Certified correlations of a spin-(½, 1, ½) Heisenberg strip with three sites, three triangles and four squares per cell

Each cell n ∈ ℤ has spins aₙ, bₙ and cₙ of lengths ½, 1 and ½ (ħ = 1), and

H = Σₙ [−0.5 (aₙ·bₙ + bₙ·cₙ) + aₙ·cₙ + aₙ·aₙ₊₁ + cₙ·cₙ₊₁ + bₙ·aₙ₊₁ + cₙ·bₙ₊₁].

Bound the mean of O = aₙ·aₙ₊₁, averaged over n, in every ground state, and then other correlations.

Bounds, including those on probabilities, are rounded outwards (lower ones down, upper ones up). Widths and probabilities come from the printed bounds.

The spectrum of O runs from −0.75 to 0.25. A matrix-product state of bond dimension χ = 48 has energy at most U = −2.488 per cell. A ground state of H is a trial state for H + tΣₙO, so if that operator's energy is at least L(t), then t⟨O⟩ ≥ L(t) − U.

For t = 2, that operator is the sum of the translates of

K = 0.25 a₁·b₁ − 0.75 a₂·b₂ − 0.5 b₁·c₁ + 0.25 a₁·c₁ + 0.75 a₂·c₂ + 1.5 a₁·a₂ + 1.5 a₂·a₃ + c₁·c₂ + b₁·a₂ + c₁·b₂.

The lowest sectors of K begin at −3.3945 for total spin ½, −3.337 for 3/2 and −3.016 for 5/2. So ⟨O⟩ ≥ (−3.395 + 2.488)/2 ≥ −0.454.

For t = −1, take

K = −0.25 a₁·b₁ − 0.25 a₂·b₂ − 0.7 b₁·c₁ + 0.2 b₂·c₂ + 0.45 a₁·c₁ + 0.55 a₂·c₂ + c₁·c₂ + 0.65 b₁·a₂ + 0.35 b₂·a₃ + c₁·b₂.

The lowest sectors of K begin at −2.389 for total spin ½, −2.3921 for 3/2 and −1.878 for 5/2. So ⟨O⟩ ≤ (−2.393 + 2.488)/(−1) ≤ −0.095.

Averaged over translations, any state's density matrix on the consecutive sites b₁, c₁, a₂, b₂, c₂, a₃, b₃, c₃, a₄ (written b₁…a₄) has equal marginals on its first and last six spins. Minimizing the energy over all such matrices, at round values of t picked with hindsight from the optimization below, gives:

t | L(t) | ⟨O⟩
−1 | −2.358 | ≤ −0.130
−0.5 | −2.417 | ≤ −0.142
−0.2 | −2.4741 | ≤ −0.069
0.2 | −2.5720 | ≥ −0.420
0.5 | −2.664 | ≥ −0.352
1 | −2.840 | ≥ −0.352

With t optimized for each side, and shown rounded, the interval closes as follows. Each row rests on separate certificates, which are not printed. Widths are fractions of the operator's spectral range.

best cluster tried of each length, by L(0) | L(0) | best t (lower, upper) | ⟨O⟩ | width | time
c₁…a₃ | −2.812 | 3.9, −4.56 | −0.724 to 0.080 | 80% | 0.1 s
a₁…c₂ | −2.725 | 3.9, −1.515 | −0.724 to −0.067 | 66% | 0.2 s
a₁…a₃ | −2.608 | 2.76, −1.18 | −0.447 to −0.103 | 34% | 0.2 s
c₁…a₄ | −2.547 | 1.1, −0.87 | −0.383 to −0.129 | 25% | 0.5 s
b₁…a₄ | −2.521 | 0.68, −0.54 | −0.348 to −0.143 | 21% | 1 s

Without any U, b₁…a₄ allows −0.501 to 0.25; with U = −1.74999 (χ = 1), −0.501 to 0.174; with U = −2.033 (χ = 2), −0.495 to 0.099; with U = −2.374 (χ = 4), −0.431 to −0.039; with U = −2.472 (χ = 8), −0.368 to −0.116.

The same method bounds other means. The last two columns, from the density matrix that gives L(0) and from the trial state, are uncertified.

operator | spectral range | proved on b₁…a₄ | width | at L(0) | trial state
aₙ·bₙ | 1.5 | 0.189 to 0.424 | 16% | 0.308 | 0.326
aₙ·cₙ | 1 | −0.183 to 0.146 | 33% | −0.038 | 0.019
aₙ·aₙ₊₁ | 1 | −0.348 to −0.143 | 21% | −0.245 | −0.235
bₙ·aₙ₊₁ | 1.5 | −0.933 to −0.705 | 15% | −0.841 | −0.856
cₙ·aₙ₊₁ | 1 | −0.226 to −0.041 | 19% | −0.127 | −0.151
bₙ·bₙ₊₁ | 3 | −1.081 to −0.564 | 17% | −0.829 | −0.798
aₙ·bₙ₊₁ | 1.5 | −0.404 to 0.263 | 44% | −0.053 | −0.097
cₙ·aₙ₊₂ | 1 | 0.157 to 0.249 | 9.2% | 0.216 | 0.227
aₙ·cₙ₊₁ | 1 | −0.197 to 0.248 | 45% | 0.144 | 0.012

These averages over n have consequences. The spins aₙ and bₙ add up to ½ with mean probability 5.0 to 20.8%. The spins bₙ and aₙ₊₁ are entangled for at least some n, as −0.705 < −0.5, the limit for separable states. The signs of ⟨aₙ·cₙ⟩, ⟨aₙ·bₙ₊₁⟩ and ⟨aₙ·cₙ₊₁⟩ stay open.